Which occupied and virtual blocks of T1 and T2 matter: 10 electrons in 8 orbitals of the cation [CH2+]NCl

The cation CH₃ClN⁺ (SMILES [CH2+]NCl). It lies in the xy plane. Bond lengths in Å: C–N 1.26; N–Cl 1.72. We keep 10 electrons in 8 localized RHF/6-31G* orbitals, and freeze the other 22. Filled in the mean field: 1 = σ(C–N), 2 = σ(N–Cl), 3 = πz(C–N), 4 = p(Cl), 5 = pz(Cl). Empty: 6 = πz*(C–N), 7 = σ*(N–Cl), 8 = σ*(C–N).

H = Σ h_pq E_pq + ½ Σ (pq|rs)(E_pq E_rs − δ_qr E_ps), where E_pq = a_p†a_q + b_p†b_q, and a and b annihilate up and down electrons. Our bounds are for this finite model, defined by these rounded integrals, with h_pq = h_qp, (pq|rs) = (qp|rs) = (rs|pq) and all others zero. Repulsion integrals under 15 were replaced by their mean field. All energies are in millihartree.
h11 = −5264, h22 = −5188, h33 = −4406, h44 = −3967, h55 = −3960, h66 = −3618, h77 = −4268, h88 = −3641, h12 = −149, h14 = −11, h17 = −95, h18 = 510, h24 = −4, h27 = −307, h28 = 35, h35 = −111, h36 = 551, h56 = 6, h78 = 71
(11|11) = 851, (11|22) = 467, (11|33) = 600, (11|44) = 246, (11|55) = 245, (11|66) = 542, (11|77) = 415, (11|88) = 734, (22|22) = 682, (22|33) = 465, (22|44) = 407, (22|55) = 405, (22|66) = 372, (22|77) = 568, (22|88) = 441, (33|33) = 559, (33|44) = 252, (33|55) = 255, (33|66) = 485, (33|77) = 406, (33|88) = 555, (44|44) = 539, (44|55) = 478, (44|66) = 221, (44|77) = 429, (44|88) = 236, (55|55) = 535, (55|66) = 224, (55|77) = 428, (55|88) = 235, (66|66) = 535, (66|77) = 330, (66|88) = 548, (77|77) = 538, (77|88) = 394, (88|88) = 700
(12|12) = 23, (13|13) = 77, (16|16) = 24, (17|17) = 21, (18|18) = 158, (23|23) = 27, (24|24) = 18, (25|25) = 18, (27|27) = 153, (28|28) = 18, (36|36) = 133, (37|37) = 15, (38|38) = 31, (45|45) = 30, (47|47) = 24, (57|57) = 23, (68|68) = 42, (78|78) = 19
(11|14) = −16, (11|17) = −25, (11|18) = −63, (11|27) = 148, (11|28) = −25, (11|36) = −44, (11|56) = −30, (22|12) = 34, (22|17) = 29, (22|18) = −101, (22|27) = 86, (22|35) = 22, (22|36) = −122, (33|18) = −72, (33|27) = 132, (33|36) = −85, (33|56) = −23, (44|17) = 20, (44|18) = −25, (44|27) = −85, (44|36) = −38, (44|56) = 31, (55|17) = 20, (55|18) = −25, (55|27) = −84, (55|36) = −39, (55|56) = 38, (66|18) = 20, (66|27) = 95, (66|28) = −15, (66|36) = 27, (66|56) = −35, (77|12) = 19, (77|17) = 20, (77|18) = −90, (77|27) = 37, (77|36) = −102, (88|17) = −22, (88|18) = −29, (88|27) = 138, (88|28) = −19, (88|36) = −18, (88|48) = −15, (88|56) = −33
(12|17) = 20, (12|18) = −15, (12|27) = 15, (13|23) = 18, (13|26) = −17, (13|68) = 48, (16|38) = 26, (17|78) = −15, (18|27) = −56, (18|36) = 111, (18|78) = −15, (23|26) = −18, (23|37) = 18, (23|67) = −15, (24|47) = −18, (25|57) = −18, (27|36) = −55, (27|56) = −19, (28|78) = 16

We want the energy E of the lowest singlet to within 1, using only some blocks of the three-index conditions. A block takes each factor from one class of the mean field's orbitals: occupied (o), {1,2,3,4,5}; virtual (v), {6,7,8}. The variational 2-RDM (two-electron reduced density matrix) lower bound, or bootstrap, is a semidefinite program. Its unknowns are the one- and two-body moments (expectation values), and it minimizes ⟨H⟩ under conditions that the true state meets. The moments that it finds, the minimizer, need not be those of any state. They can be taken real, and averaged over spin rotations and the changes of orbitals' signs that leave H unchanged. We start with the sum rules ⟨N⟩ = 10, ⟨E_pq N⟩ = 10⟨E_pq⟩ and ⟨S²⟩ = 0, and with ⟨O†O⟩ ≥ 0 for every O that removes two electrons (the P condition), adds two (Q) or moves one (G). At each step we try further conditions, shortlist them, and from that list keep the cheapest that meets the target, or else the cheapest that gains at least half as much as the best. A new block can be a matrix of its own, or share one with other blocks, which adds the entries between them. If it joins the last matrix that we kept, we count only the rise in cost.

For orbital 1, say, α1 = a1†a1, β1 = b1†b1, α1′ = 1 − α1, n1 = E11, m1 = 2 − n1, S1 is its spin, and z1 and d1 project on zero and double occupation. A configuration lists the number of electrons in each orbital. The upper bound comes from a truncated configuration-interaction (CI) trial state, here multireference CISD (up to two electrons moved from 22222000, 22022200 or 20222020), at −27583.39. Its main configurations, with their weights rounded down, are 22222000 94.6%, 22022200 2.0%, 20222020 0.92%, 12122101 0.71%, 22122100 0.44%, 21122110 0.28%. We build several such states with the help of full CI, which is affordable here, and pick one with a small error. Full CI also guides the search, by showing how much is left to gain. Numbers are computed in floating point unless they are called proved. Proved bounds are rounded outwards. Unproved energies and gains can be off by 1 in their last digit, as we round them so that they add up. Working uses the printed numbers, an expectation value given without working uses the unrounded moments, and a 0 may be a small number rounded.

Step 1. P, Q and G give −27588.61, which leaves a gap of 5.22. We show a few of the moments, rounded, in units of 10⁻⁴. We mostly pick ones that differ a lot from the trial state's, or that a test below depends on.
moment | meaning | trial state | minimizer
d8 | σ*(C–N) doubly occupied | 27 | 41
m1n8 | holes in σ(C–N) times electrons in σ*(C–N) | 187 | 234
m3n7 | holes in πz(C–N) times electrons in σ*(N–Cl) | 51 | 251
n6n7 | electrons in πz*(C–N) times electrons in σ*(N–Cl) | 56 | 283
S6·S8 | spin correlation of πz*(C–N) and σ*(C–N) | −29 | −47
E21² | a pair from σ(C–N) to σ(N–Cl) | 19 | 75
E61E83 | electrons from σ(C–N) to πz*(C–N) and from πz(C–N) to σ*(C–N) | 185 | −27
Against the trial state, the minimizer changes the terms of H that move no electrons by +9.8. Among the others, it saves most on moving two electrons from σ(C–N) and πz(C–N) to πz*(C–N) and σ*(C–N) (−3.1), then two electrons from σ(N–Cl) and πz(C–N) to πz*(C–N) and σ*(N–Cl) (−1.3), then a pair from σ(C–N) to σ*(C–N) (−1.3).
With K = n6 + n7 + n8 electrons excited, ⟨K(K − 1)⟩/⟨K⟩ would be 1 for double excitations alone. It is 1.01 in the trial state and 1.62 in the minimizer, whose excitations come in larger bunches.

To find the numbered tests, we scan thousands of simple three-index inequalities at the minimizer, and pick a few that it breaks, favouring short ones with a large estimated gain.

Erdahl's T2 condition is ⟨O†O + OO†⟩ ≥ 0 for any sum O of products of a creator followed by two annihilators. The three-body terms cancel.
(1) This tests the spins and occupations of σ(C–N), πz*(C–N) and σ*(C–N) with the T2 operators u = b8†a6a8 and v = b1†a1a6, writing (u,v) for ⟨u†v + vu†⟩.
(u,u) = ⟨α6α8β8′ + α6′α8′β8⟩ = ⟨β8 + α6α8 − α6β8 − α8β8⟩ = 79 + 17 − 48 − 41 = 7
(v,v) = ⟨α1β1′α6 + α1′β1α6′⟩ = ⟨α1′ − α1′β1′ − α1′α6 + β1′α6⟩ = 81 − 38 − 25 + 43 = 61
(u,v) = ⟨a1†b8†b1a8⟩ = 36
For O = 3u − 2v, (O,O) = 9(7) + 4(61) − 12(36) = −125, which is impossible. The trial state gives 14.7.

T1 is like T2, but for products of three annihilators.
(2) This tests the amplitude for moving a pair from σ(C–N) to σ(N–Cl) with the T1 operators u = a1b1a8 and v = a2b2a8.
(u,u) = ⟨α1β1α8 + α1′β1′α8′⟩ = ⟨α8 + α1′β1′ − α1′α8 − β1′α8⟩ = 79 + 38 − 76 − 40 = 1
(v,v) = ⟨α2β2α8 + α2′β2′α8′⟩ = ⟨α8 + α2′β2′ − α2′α8 − β2′α8⟩ = 79 + 110 − 24 − 22 = 143
(u,v) = ⟨a2†b2†b1a1⟩ = 38
For O = 4u − v, (O,O) = 16(1) + 143 − 8(38) = −145, which is impossible. The trial state gives 153.

A condition's cost is its number of Lagrange multipliers: one for an equation or inequality, and r(r + 1)/2 for each spin block with r rows, which makes 6304 for P, Q and G. Its least eigenvalue is that of its matrix at the current minimizer, in the moments' units, with a row for each distinct product of operators. Its gain is the rise in the bound when we add it and solve again.
condition | cost | least eigenvalue | gain
T1 on ooo | 875 | 9510 | 0.00
T1 on oov | 3315 | −23 | 0.62
T1 on ovv | 1155 | −22 | 0.42
T1 on vvv | 37 | 9491 | 0.00
T2 on o†oo | 9150 | −0.55 | 0.00
T2 on o†ov | 14175 | −25 | 0.64
T2 on o†vv | 1155 | 9461 | 0.00
T2 on v†oo | 3315 | 9471 | 0.00
T2 on v†ov | 5130 | −20 | 0.65
T2 on v†vv | 423 | 3.5 | 0.00
We keep T1 on ovv, and the gap falls to 4.80.

Step 2.
moment | meaning | trial state | minimizer
d8 | σ*(C–N) doubly occupied | 27 | 42
m3n7 | holes in πz(C–N) times electrons in σ*(N–Cl) | 51 | 241
m3n8 | holes in πz(C–N) times electrons in σ*(C–N) | 93 | 151
n6n7 | electrons in πz*(C–N) times electrons in σ*(N–Cl) | 56 | 261
E61E83 | electrons from σ(C–N) to πz*(C–N) and from πz(C–N) to σ*(C–N) | 185 | 23
⟨K(K − 1)⟩/⟨K⟩ is 1.56, against 1.01 in the trial state.

(3) This tests the spins and occupations of σ(C–N), πz(C–N) and σ*(C–N) with the T1 operators u = a1a3b8 and v = b1a3a8.
(u,u) = ⟨α1α3β8 + α1′α3′β8′⟩ = ⟨β8 + α1′α3′ − α1′β8 − α3′β8⟩ = 80 + 17 − 38 − 46 = 13
(v,v) = ⟨β1α3α8 + β1′α3′α8′⟩ = ⟨α8 + β1′α3′ − β1′α8 − α3′α8⟩ = 80 + 42 − 38 − 29 = 55
(u,v) = ⟨−a1†b8†b1a8⟩ = −37
For O = 3u + 2v, (O,O) = 9(13) + 4(55) + 12(−37) = −107, which is impossible. The trial state gives 16.4.

(4) This tests the spins and occupations of σ(C–N), πz*(C–N) and σ*(C–N) with the T2 operators u = b8†a6a8, v = b1†a1a6 and w = b5†a5a6.
(u,u) = ⟨α6α8β8′ + α6′α8′β8⟩ = ⟨β8 + α6α8 − α6β8 − α8β8⟩ = 80 + 19 − 46 − 42 = 11
(v,v) = ⟨α1β1′α6 + α1′β1α6′⟩ = ⟨α1′ − α1′β1′ − α1′α6 + β1′α6⟩ = 80 − 33 − 23 + 37 = 61
(w,w) = ⟨α5β5′α6 + α5′β5α6′⟩ = ⟨α5′ − α5′β5′ − α5′α6 + β5′α6⟩ = 44 − 15 − 41 + 24 = 12
(u,v) = ⟨a1†b8†b1a8⟩ = 37
(u,w) = ⟨a5†b8†b5a8⟩ = −4
(v,w) = ⟨−a1†b5†b1a5⟩ = 5
For O = 5u − 3v + w, (O,O) = 25(11) + 9(61) + 12 − 30(37) + 10(−4) − 6(5) = −344, which is impossible. The trial state gives 45.

From here on we list a block on its own only if its least eigenvalue is negative, and among the six lowest for single blocks. We try only a few shared matrices: up to five that add a block to the last matrix that we kept and, from step 3, up to two that pair new blocks of the other type, T1 or T2. Where there are more to choose from, we compare their least eigenvalues, and favour low ones. We solve with 12 conditions, and list 7.
condition | cost | least eigenvalue | gain
T1 on oov | 3315 | −14 | 0.74
T2 on o†oo | 9150 | −1.5 | 0.01
T2 on o†ov | 14175 | −20 | 0.36
T2 on v†ov | 5130 | −15 | 0.67
T1 on ovv and ooo in one matrix | 2825 | −15 | 0.53
T1 on ovv and oov in one matrix | 7140 | −31 | 1.74
T1 on ovv and vvv in one matrix | 412 | −2.3 | 0.03
We keep T1 on ovv and oov in one matrix, and the gap falls to 3.06.

Step 3. The unit is now 10⁻⁵.
moment | meaning | trial state | minimizer
z1 | σ(C–N) empty | 262 | 300
m3n7 | holes in πz(C–N) times electrons in σ*(N–Cl) | 510 | 1764
n6n7 | electrons in πz*(C–N) times electrons in σ*(N–Cl) | 557 | 2108
S1·S3 | spin correlation of σ(C–N) and πz(C–N) | −289 | −344
E61E83 | electrons from σ(C–N) to πz*(C–N) and from πz(C–N) to σ*(C–N) | 1853 | 1140
⟨K(K − 1)⟩/⟨K⟩ is 1.36, against 1.01 in the trial state.

(5) This tests the spins and occupations of σ(C–N), πz(C–N) and σ*(C–N) with the T2 operators u = b1†a1a3 and v = b8†a3a8.
(u,u) = ⟨α1β1′α3 + α1′β1α3′⟩ = ⟨β1′ − α1′β1′ + α1′α3′ − β1′α3′⟩ = 745 − 300 + 119 − 349 = 215
(v,v) = ⟨α3α8β8′ + α3′α8′β8⟩ = ⟨α8 − α3′α8 + α3′β8 − α8β8⟩ = 800 − 213 + 349 − 349 = 587
(u,v) = ⟨a1†b8†b1a8⟩ = 377
For O = 3u − 2v, (O,O) = 9(215) + 4(587) − 12(377) = −241, which is impossible. The trial state gives 179.

We solve with 12 conditions, and list 7.
condition | cost | least eigenvalue | gain
T2 on o†oo | 9150 | −17 | 0.00
T2 on o†ov | 14175 | −34 | 0.10
T2 on v†ov | 5130 | −37 | 0.04
T1 on ovv, oov and ooo in one matrix | 6125 | −116 | 0.61
T1 on ovv, oov and vvv in one matrix | 1042 | −73 | 0.19
T2 on o†ov and v†oo in one matrix | 30990 | −107 | 0.39
T2 on o†oo and v†ov in one matrix | 27780 | −76 | 0.23
The last addition has cut the gain of T2 on v†ov from 0.67 to 0.04. We keep T1 on ovv, oov and ooo in one matrix, and the gap falls to 2.45.

Step 4.
moment | meaning | trial state | minimizer
z4 | p(Cl) empty | 62 | 104
m3n7 | holes in πz(C–N) times electrons in σ*(N–Cl) | 510 | 1395
n6n7 | electrons in πz*(C–N) times electrons in σ*(N–Cl) | 557 | 1560
S3·S4 | spin correlation of πz(C–N) and p(Cl) | 0 | −54
E72E63 | electrons from σ(N–Cl) to σ*(N–Cl) and from πz(C–N) to πz*(C–N) | 10668 | 11698
Against the trial state, the minimizer changes the terms of H that move no electrons by +6.06. Among the others, it saves most on moving two electrons from σ(N–Cl) and πz(C–N) to πz*(C–N) and σ*(N–Cl) (−1.13), then two electrons from σ(C–N) and πz(C–N) to πz*(C–N) and σ*(C–N) (−1.13), then a pair from πz(C–N) to πz*(C–N) (−1.05).
⟨K(K − 1)⟩/⟨K⟩ is 1.24, against 1.01 in the trial state.

(6) This tests a diagonal element of T2 on πz(C–N) and p(Cl), with u = b4†a3a4.
(u,u) = ⟨α3α4β4′ + α3′α4′β4⟩ = ⟨β4′ + α3′α4′ − α3′β4′ − α4′β4′⟩ = 115 + 57 − 93 − 104 = −25, which is impossible. The trial state gives 0.1.

We solve with 10 conditions, and list 6.
condition | cost | least eigenvalue | gain
T2 on o†oo | 9150 | −26 | 0.00
T2 on o†ov | 14175 | −19 | 0.04
T2 on v†ov | 5130 | −17 | 0.03
T1 on ovv, oov, ooo and vvv in one matrix | 1372 | −36 | 0.13
T2 on o†oo and v†ov in one matrix | 27780 | −54 | 0.11
T2 on o†ov and v†oo in one matrix | 30990 | −43 | 0.14
We keep T1 on ovv, oov, ooo and vvv in one matrix, and the gap falls to 2.32.

Step 5.
moment | meaning | trial state | minimizer
d7 | σ*(N–Cl) doubly occupied | 1117 | 1267
m3n7 | holes in πz(C–N) times electrons in σ*(N–Cl) | 510 | 1296
n6n7 | electrons in πz*(C–N) times electrons in σ*(N–Cl) | 557 | 1430
S2·S7 | spin correlation of σ(N–Cl) and σ*(N–Cl) | −370 | −426
E61E83 | electrons from σ(C–N) to πz*(C–N) and from πz(C–N) to σ*(C–N) | 1853 | 1308
⟨K(K − 1)⟩/⟨K⟩ is 1.21, against 1.01 in the trial state.

(7) This tests the amplitude for moving two electrons from σ(N–Cl) and πz*(C–N) to πz(C–N) and σ*(N–Cl) with the T2 operators u = b7†a2a7 and v = b6†a3a7.
(u,u) = ⟨α2α7β7′ + α2′α7′β7⟩ = ⟨α7 − α2′α7 + α2′β7 − α7β7⟩ = 1556 − 1296 + 1012 − 1267 = 5
(v,v) = ⟨α3β6′α7 + α3′β6α7′⟩ = ⟨α7 + α3′β6 − α3′α7 − β6α7⟩ = 1556 + 2399 − 295 − 389 = 3271
(u,v) = ⟨−a3†b7†b6a2⟩ = −238
For O = 14u + v, (O,O) = 196(5) + 3271 + 28(−238) = −2413, which is impossible. The trial state gives 1579.

We solve with 8 conditions, and list 5.
condition | cost | least eigenvalue | gain
T2 on o†oo | 9150 | −32 | 0.01
T2 on o†ov | 14175 | −27 | 0.04
T2 on v†ov | 5130 | −17 | 0.04
T2 on o†oo and v†ov in one matrix | 27780 | −46 | 0.11
T2 on o†ov and o†vv in one matrix | 23205 | −38 | 0.05
We keep T2 on o†oo and v†ov in one matrix, and the gap falls to 2.21.

Step 6.
moment | meaning | trial state | minimizer
d7 | σ*(N–Cl) doubly occupied | 1117 | 1248
m3n7 | holes in πz(C–N) times electrons in σ*(N–Cl) | 510 | 1117
n6n7 | electrons in πz*(C–N) times electrons in σ*(N–Cl) | 557 | 1239
S2·S7 | spin correlation of σ(N–Cl) and σ*(N–Cl) | −370 | −431
E81E63 | electrons from σ(C–N) to σ*(C–N) and from πz(C–N) to πz*(C–N) | −15380 | −15910
⟨K(K − 1)⟩/⟨K⟩ is 1.16, against 1.01 in the trial state.

(8) This tests the amplitude for moving an electron from σ(N–Cl) to σ*(N–Cl) with the T2 operators u = b7†a2a7, v = b2†a2a7 and w = b3†a3a7.
(u,u) = ⟨α2α7β7′ + α2′α7′β7⟩ = ⟨α7 − α2′α7 + α2′β7 − α7β7⟩ = 1550 − 1292 + 1005 − 1248 = 15
(v,v) = ⟨α2β2′α7 + α2′β2α7′⟩ = ⟨α2′ − α2′β2′ − α2′α7 + β2′α7⟩ = 1300 − 994 − 1292 + 1005 = 19
(w,w) = ⟨α3β3′α7 + α3′β3α7′⟩ = ⟨α3′ − α3′β3′ − α3′α7 + β3′α7⟩ = 3147 − 2325 − 265 + 294 = 851
(u,v) = ⟨b7†b2α2′ − b7†b2α7⟩ = 20 − 13 = 7
(u,w) = ⟨−a3†b7†b3a2⟩ = 113
(v,w) = ⟨−a2†b3†b2a3⟩ = −41
For O = 7u − 4v − w, (O,O) = 49(15) + 16(19) + 851 − 56(7) − 14(113) + 8(−41) = −412, which is impossible. The trial state gives 685.

We solve with 8 conditions, and list 5.
condition | cost | least eigenvalue | gain
T2 on o†ov | 14175 | −4.6 | 0.00
T2 on o†oo, v†ov and o†ov in one matrix | 53550 | −80 | 0.26
T2 on o†oo, v†ov and o†vv in one matrix | 12255 | −21 | 0.18
T2 on o†oo, v†ov and v†oo in one matrix | 22290 | −7.4 | 0.02
T2 on o†oo, v†ov and v†vv in one matrix | 7083 | −29 | 0.07
We keep T2 on o†oo, v†ov and o†vv in one matrix, and the gap falls to 2.03.

Step 7. The unit is now 10⁻⁴.
moment | meaning | trial state | minimizer
m5 | holes in pz(Cl) | 38 | 59
n6 | electrons in πz*(C–N) | 613 | 655
n7 | electrons in σ*(N–Cl) | 274 | 308
E72E63 | electrons from σ(N–Cl) to σ*(N–Cl) and from πz(C–N) to πz*(C–N) | 1067 | 1176
E81E63 | electrons from σ(C–N) to σ*(C–N) and from πz(C–N) to πz*(C–N) | −1538 | −1590
Against the trial state, the minimizer changes the terms of H that move no electrons by +5.18. Among the others, it saves most on moving two electrons from σ(C–N) and πz(C–N) to πz*(C–N) and σ*(C–N) (−1.30), then two electrons from σ(N–Cl) and πz(C–N) to πz*(C–N) and σ*(N–Cl) (−1.20), then a pair from πz(C–N) to πz*(C–N) (−0.72).

We solve with 6 conditions, and list 4.
condition | cost | least eigenvalue | gain
T2 on o†ov | 14175 | −0.28 | 0.00
T2 on o†oo, v†ov, o†vv and o†ov in one matrix | 61425 | −8.6 | 0.94
T2 on o†oo, v†ov, o†vv and v†oo in one matrix | 26115 | −0.79 | 0.05
T2 on o†oo, v†ov, o†vv and v†vv in one matrix | 8433 | −2.2 | 0.24
We keep T2 on o†oo, v†ov, o†vv and o†ov in one matrix, and the gap falls to 1.09.

We stop here, at our limit of seven steps.

T2′ extends T2 by letting each of its two squares add its own single annihilators, on any of the same orbitals, to O.
These seven additions cost 117252, and fall short of the target. Leaving out each matrix in turn would lose 0.12 and 1.23. For comparison, P, Q and G would leave 2.32 with all of T1 at a cost of 15792, or 0.61 with all of T2′ at a cost of 164856.

For the conditions that we kept, the Lagrange multipliers write H as a constant plus terms with nonnegative expectation values (a sum-of-squares certificate, too long to print). Rounding them and the trial state, checking in exact arithmetic and rounding the result outwards proves −27584.49 ≤ E ≤ −27583.39.
Evaluating the certificate in the trial state shows where the remaining gap is, rounded so as to add up: 0.04 in P, 0.07 in Q, 0.36 in G, 0.11 in T1 on ovv, oov, ooo and vvv in one matrix and 0.51 in T2 on o†oo, v†ov, o†vv and o†ov in one matrix. Full CI gives −27583.81, so 0.42 of the gap is the trial state's own error.